The order of the low levels of two electrons on charges 3/2, 1, 1, 1 and 1 (trigonal bipyramid, R = 2 bohr)

Two electrons move in the continuum around fixed point charges: X(1) and X(2) are the poles of a trigonal bipyramid with every edge R, and X(3), X(4) and X(5) go round its equator, where R = 2. In atomic units Ĥ = h₁ + h₂ + 1/r₁₂, with h = −∇²/2 − (3/2)/r_X(1) − 1/r_X(2) − 1/r_X(3) − 1/r_X(4) − 1/r_X(5). Energies omit the Coulomb energy among the centres, 6·1/2 + 3·(3/2)/2 + (3/2)/3.266 ≈ 5.709. The point group is C3v, with X(1) at (0, 0, 1.48), X(2) at (0, 0, −1.78) and X(3) at (1.15, 0, −0.15) and the others placed by symmetry. Levels are numbered 1¹A₁, 2¹A₁, … in each sector. How much of their order can be proved?

Bounds are rounded outwards (lower ones down, upper ones up). Gaps come from the printed numbers.

The states of h below −0.8 are counted by the eigenvalues above 1 of its Birman–Schwinger kernel. Expanding that in 1425 Sturmians, with a bound on the rest, shows that eigenvalue number 27 is at most 0.965, so there are only 26: 9×a₁ + 8×e + a₂. Gaussian orbitals |i⟩ approximate those, and 2×a₁ + 2×e more allow for correlation. Bounds on their residuals prove h ≥ Σ eᵢ|i⟩⟨i| − 0.8(1 − P), where P projects on all 32. These are the main ones used below, with their radius about the centre of charge, their mean inverse distance from each kind of centre (which shows where they sit) and their e:

orbital | √⟨r²⟩ | ⟨1/r_X(1)⟩ | ⟨1/r_X(2)⟩ | ⟨1/r_X(3)⟩ | e
1a₁ | 1.38 | 0.94 | 0.49 | 0.72 | −3.2410
2a₁ | 1.72 | 1.07 | 0.66 | 0.58 | −2.6471
1e | 1.71 | 0.50 | 0.47 | 0.76 | −2.2892
3a₁ | 2.08 | 0.59 | 1.00 | 0.54 | −1.9714
4a₁ | 2.7 | 0.45 | 0.36 | 0.45 | −1.5500
2e | 2.5 | 0.52 | 0.40 | 0.46 | −1.4775
3e | 2.5 | 0.38 | 0.41 | 0.49 | −1.4138

Without repulsion a configuration has its bare energy, the sum of its e. A state with an electron outside P is only known to lie above −3.2410 − 0.8 = −4.0410, a ceiling on every bound from these orbitals. Bazley's projection restores part of the repulsion: by Cauchy–Schwarz, 1/r₁₂ is at least the operator that is (Q r₁₂ Q)⁻¹ on a set Q of configurations and 0 elsewhere, so that replacement lowers every level. Here Q holds all 1024 products, and the true Ĥ in the same space gives upper bounds (29 s). Each gap is relative to the level's distance below the one-electron ion at −3.240.

level | leading configuration (uncertified) | its bare energy | lower | upper | gap
1¹A₁ | (1a₁)² 95% | −3.2410 − 3.2410 = −6.4820 | −5.838 | −5.808 | 1.2%
1³A₁ | 1a₁ 2a₁ 98% | −3.2410 − 2.6471 = −5.8881 | −5.440 | −5.428 | 0.55%
2¹A₁ | 1a₁ 2a₁ 90% | −3.2410 − 2.6471 = −5.8881 | −5.203 | −5.145 | 3.0%
1³E | 1a₁ 1e 98% | −3.2410 − 2.2892 = −5.5302 | −5.063 | −5.046 | 0.94%
1¹E | 1a₁ 1e 93% | −3.2410 − 2.2892 = −5.5302 | −4.939 | −4.894 | 2.7%
3¹A₁ | (2a₁)² 48% | −2.6471 − 2.6471 = −5.2942 | −4.842 | −4.819 | 1.5%
2³A₁ | 1a₁ 3a₁ 97% | −3.2410 − 1.9714 = −5.2124 | −4.779 | −4.757 | 1.5%
4¹A₁ | 1a₁ 3a₁ 44% | −3.2410 − 1.9714 = −5.2124 | −4.588 | −4.503 | 6.7%
2³E | 2a₁ 1e 97% | −2.6471 − 2.2892 = −4.9363 | −4.485 | −4.467 | 1.5%
2¹E | 2a₁ 1e 76% | −2.6471 − 2.2892 = −4.9363 | −4.470 | −4.449 | 1.7%
3³A₁ | 1a₁ 4a₁ 96% | −3.2410 − 1.5500 = −4.7910 | −4.416 | −4.404 | 1.0%
5¹A₁ | 1a₁ 4a₁ 88% | −3.2410 − 1.5500 = −4.7910 | −4.376 | −4.344 | 2.9%
3³E | 1a₁ 2e 92% | −3.2410 − 1.4775 = −4.7185 | −4.312 | −4.296 | 1.5%
3¹E | 1a₁ 3e 68% | −3.2410 − 1.4138 = −4.6548 | −4.284 | −4.270 | 1.4%
4³E | 1a₁ 3e 93% | −3.2410 − 1.4138 = −4.6548 | −4.268 | −4.254 | 1.4%
4¹E | 1a₁ 2e 58% | −3.2410 − 1.4775 = −4.7185 | −4.253 | −4.222 | 3.2%
4³A₁ | 2a₁ 3a₁ 96% | −2.6471 − 1.9714 = −4.6185 | −4.236 | −4.217 | 1.9%

The same calculation puts every other level at −4.182 or above, so exactly 5·1 + 4·2 + 4·3 + 4·6 = 49 states lie lower, counting each level's spin and spatial degeneracy. The proved order is 1¹A₁ < 1³A₁ < 2¹A₁ < 1³E < 1¹E < 3¹A₁ < 2³A₁ < 4¹A₁ < {2³E, 2¹E} < 3³A₁ < 5¹A₁ < 3³E < 3¹E < 4³E < {4¹E, 4³A₁}, with overlapping enclosures in braces. Repulsion puts 4³E below 4¹E, although 1a₁ 3e starts 0.0637 above 1a₁ 2e.

Separate Temple–Lehmann bounds with correlated Gaussians narrow 1¹A₁ to [−5.813872, −5.813594], 1³A₁ to [−5.430147, −5.429892], 2¹A₁ to [−5.1589, −5.1576], 1³E to [−5.049847, −5.049142] and 3¹A₁ to [−4.8263, −4.8233].

Where one configuration makes up at least half of both a triplet and a singlet of the same symmetry, the best of these enclosures test Hund's rule. The means are those of the pure configuration in each spin:

configuration | levels | ⟨r₁₂⟩ | ⟨1/r₁₂⟩ | singlet − triplet | lower level
1a₁ 2a₁ | 1³A₁, 2¹A₁ | 2.38, 1.60 | 0.475, 0.839 | [0.270992, 0.272547] | triplet
1a₁ 1e | 1³E, 1¹E | 2.28, 1.82 | 0.497, 0.710 | [0.110142, 0.155847] | triplet
2a₁ 1e | 2³E, 2¹E | 2.34, 2.23 | 0.485, 0.564 | [−0.003, 0.036] | undecided
1a₁ 4a₁ | 3³A₁, 5¹A₁ | 2.83, 2.75 | 0.408, 0.495 | [0.028, 0.072] | triplet
1a₁ 2e | 3³E, 4¹E | 2.61, 2.56 | 0.446, 0.504 | [0.043, 0.090] | triplet
1a₁ 3e | 4³E, 3¹E | 2.74, 2.71 | 0.422, 0.459 | [−0.030, −0.002] | singlet